Bottom of the lowest band, from local energies, in a body-centred tetragonal lattice with space group I4₁22

A particle in the infinite continuum has H = −∇² + V, where

V = 6 C₁
C₁ = cos(2x + y) cos z − cos(2x − y) sin z + cos(x + 2y) cos z + cos(x − 2y) sin z

The coordinates are the phases bᵢ·r of the conventional cell's reciprocal basis, so ∇² = ∂x² + ∂y² + 0.75∂z², with energies in units of ħ²b₁²/2m. Reciprocal vectors G = (h, j, l) have integer entries with h + j + l even, and |G|² = h² + j² + 0.75l². Bound the least energy E₀, which is measured from V's mean.

Bounds are rounded outwards (lower ones down, upper ones up). Percentages come from the printed numbers.

Term by term V ≥ −(6×4) = −24, and subdividing the cell proves V ≥ v = −15. To improve on E₀ ≥ −15, write H = (∇ + ∇S)†·(∇ + ∇S) + ε, with S real and periodic. Here ε = V + ∇²S − |∇S|² is the local energy of exp(−S). The first term is nonnegative and annihilates exp(−S), so min ε ≤ E₀ ≤ max ε (Barta).

Build S from C₁. Each symmetrized wave C below has −∇²C = tC, so its coefficient in ∇Cᵢ·∇Cⱼ is that in CᵢCⱼ times (tᵢ + tⱼ − t)/2.

wave | t | size at most
C₁ | 5.75 | 4
C₂ = sin x sin y | 2 | 1
C₃ = cos x cos y cos 2z | 5 | 1
C₄ = cos 2x sin 2z − cos 2y sin 2z | 7 | 2
C₅ = sin 3x sin y sin 2z − sin x sin 3y sin 2z | 13 | 2
C₆ = sin 3x sin 3y | 18 | 1
C₇ = cos 4x sin 2z − cos 4y sin 2z | 19 | 2
C₈ = cos 4x cos 2y + cos 2x cos 4y | 20 | 2
C₉ = cos 3x cos 3y cos 2z | 21 | 1
C₁₀ = sin 4x sin 2y cos 2z + sin 2x sin 4y cos 2z | 23 | 2

C₁² = 1 + C₂ + C₃ + (1/2) C₄ + C₅ − C₆ − (1/2) C₇ + (1/2) C₈ + C₉ − (1/2) C₁₀, so |∇C₁|² = 23/4 + (19/4) C₂ + (13/4) C₃ + (9/8) C₄ − (3/4) C₅ + (13/4) C₆ + (15/8) C₇ − (17/8) C₈ − (19/4) C₉ + (23/8) C₁₀

For S = s₁C₁, ε has mean −5.75 s₁², and its terms include C₁ times 6 − 5.75 s₁.

The coefficient 24/23 would make ∇²S cancel V. Tuned for a term-by-term estimate, S = 0.29 C₁ gives
ε = −0.483575 + 4.3325 C₁ − 0.399475 C₂ − 0.273325 C₃ − 0.0946125 C₄ + 0.063075 C₅ − 0.273325 C₆ − 0.1576875 C₇ + 0.1787125 C₈ + 0.399475 C₉ − 0.2417875 C₁₀.
The waves add up to at most 20.148 in size, so E₀ ≥ −20.64, which is no better than v.

Tuned for the true minimum, S = 0.53 C₁ gives
ε = −1.615175 + 2.9525 C₁ − 1.334275 C₂ − 0.912925 C₃ − 0.3160125 C₄ + 0.210675 C₅ − 0.912925 C₆ − 0.5266875 C₇ + 0.5969125 C₈ + 1.334275 C₉ − 0.8075875 C₁₀.
Subdivision proves −7.69 ≤ ε ≤ 7.4 everywhere.

Since min ε is concave in S, it can be maximized numerically, and then proved by subdivision. The listed waves join S in order of their terms' sizes in the last ε above. The shortfall is measured from the upper end of −5.789 ≤ E₀ ≤ −5.788, which Ritz's method and a Schur complement give in 521 fully symmetric functions (the ground state is positive, so it has that symmetry).

waves in S | rounded coefficient of C₁ | E₀ ≥ | relative shortfall | time
C₁ | 0.53 | −7.69 | 33% | 0.3 s
+ C₂, C₁₀ | 0.56 | −7.57 | 31% | 1.3 s
+ C₇, C₈, C₉ | 0.66 | −6.86 | 19% | 0.7 s
+ C₃, C₄, C₅, C₆ | 0.66 | −6.50 | 12% | 0.6 s
+ 10 more from the previous row's ε | 0.68 | −6.24 | 7.8% | 1.1 s

The dual of the first row minimizes the energy over densities subject only to the uncertainty relation ⟨−∇²⟩ ≥ (529/64) ⟨C₁⟩²/⟨23/4 + (19/4) C₂ + (13/4) C₃ + (9/8) C₄ − (3/4) C₅ + (13/4) C₆ + (15/8) C₇ − (17/8) C₈ − (19/4) C₉ + (23/8) C₁₀⟩. These means are uncertified:

mean of | relaxed density | ground state
C₁ | −1.7 | −1.6
−∇² | 2.6 | 3.6

Second-order perturbation theory gives −6²×1/5.75 ≈ −6.261, which is provably too low, by about 8.2% of |E₀|.